Temple and Schur bounds for Fe₃Co as a sulfide-bridged cubane

Site 1 is Fe³⁺ (s = 5/2); sites 2, 4 are Fe²⁺ (s = 2); site 3 is Co²⁺ (s = 3/2). H = Σ J Sᵢ·Sⱼ over 6 bonds (model values, cm⁻¹):
J = 250 on 1–2, 1–4
J = 180 on 1–3
J = 100 on 2–3, 2–4, 3–4
Bound E(S), the lowest energy of total spin S, and find the ground state's spin.

Bounds are rounded outwards (lower ones down, upper ones up), and the squared elements w and the terms of Schur's sum are rounded up. Errors and differences come from the printed numbers.

With S(…) summing spins, H is H₀ = 100 S₂·S₄ + 100 S(2,4)·S₃ + 250 S₁·S(2,3,4) plus V = −70 S₁·S₃. If S(2,4) and S(2,3,4) have spins a and b, H₀ has Kambe's levels ε = −75 b(b+1) + 125 S(S+1) − 1881.25. Also −70 S₁·S₃ ≥ −70×(5/2)×(3/2) = −262.5.

By Weyl, a sector's nth level is at least its nth ε − 262.5; ρ is this bound for n = 2. Its first Kambe state has ⟨H⟩ = η ≥ E, where each bond of V adds J × projection factors × the dot product of the groups it joins. V's squared elements w to other states follow from 6j symbols, and only nonzero ones are listed. Temple gives E ≥ η − Σw/(ρ − η) if η < ρ. The Schur complement gives E ≥ L if L < ρ and Σ w/(ε − 262.5 − L) ≤ η − L.

S = 3, 16 multiplets: (a, b) = (4, 11/2) at ε = −3062.5, (3, 9/2) at −2237.5, (4, 9/2) at −2237.5, (2, 7/2) at −1562.5, …
  η = −3062.5 − 70×(3/11)×(−65/4) = −30275/11, between −2752.28 and −2752.27, and ρ = −2500.
  To (4, 9/2) at −2237.5: w = 70²×216/121 < 8748
  Temple: E ≥ −2752.28 − 8748/252.27 ≥ −2787.0.
  Schur: L = −2783.2 works, as 8748/283.2 ≤ 30.89 ≤ 30.92.

S = 2, 15 multiplets: (a, b) = (3, 9/2) at ε = −2987.5, (4, 9/2) at −2987.5, (2, 7/2) at −2312.5, (3, 7/2) at −2312.5, …
  η = −2987.5 − 70×(1/3)×(−55/4) = −8000/3, between −2666.67 and −2666.66. The lowest ε is degenerate, so Weyl's E ≥ −3250 stands.

S = 1, 11 multiplets: (a, b) = (2, 7/2) at ε = −2812.5, (3, 7/2) at −2812.5, (4, 7/2) at −2812.5, (1, 5/2) at −2287.5, …
  η = −2812.5 − 70×(3/7)×(−45/4) = −2475. The lowest ε is degenerate, so Weyl's E ≥ −3075 stands.

S = 0, 4 multiplets: (a, b) = (1, 5/2) at ε = −2537.5, (2, 5/2) at −2537.5, (3, 5/2) at −2537.5, (4, 5/2) at −2537.5.
  η = −2537.5 − 70×(3/5)×(−35/4) = −2170. The lowest ε is degenerate, so Weyl's E ≥ −2800 stands.

Diagonalization certifies −2766.0269 ≤ E(3) ≤ −2766.0268. Errors from that upper end, relative to η − E ≈ −2752.27 + 2766.0268 = 13.7568, with Schur and Ritz keeping the lowest Kambe states exactly:
  Weyl: ≥ −3325 (4063%)
  Temple: ≥ −2787.0 (152%)
  1 state: ≥ −2783.2 (125%), ≤ −2752.27 (100%)
  3 states: ≥ −2766.15 (0.90%), ≤ −2765.58 (3.2%)
  6 states: ≥ −2766.0279 (<0.01%), ≤ −2766.0189 (0.057%)

For other spins Weyl gives E(4) ≥ −2325 from (4, 11/2), E(5) ≥ −1075 from (4, 11/2), E(6) ≥ 425 from (4, 11/2), and no less for the rest. That leaves S = 0, 1, 2 and 3 open. With every sector diagonalized, E(1) ≤ −2847.87 and any other spin has E ≥ −2845.52, so 1 is lowest, by at least 2.35 cm⁻¹.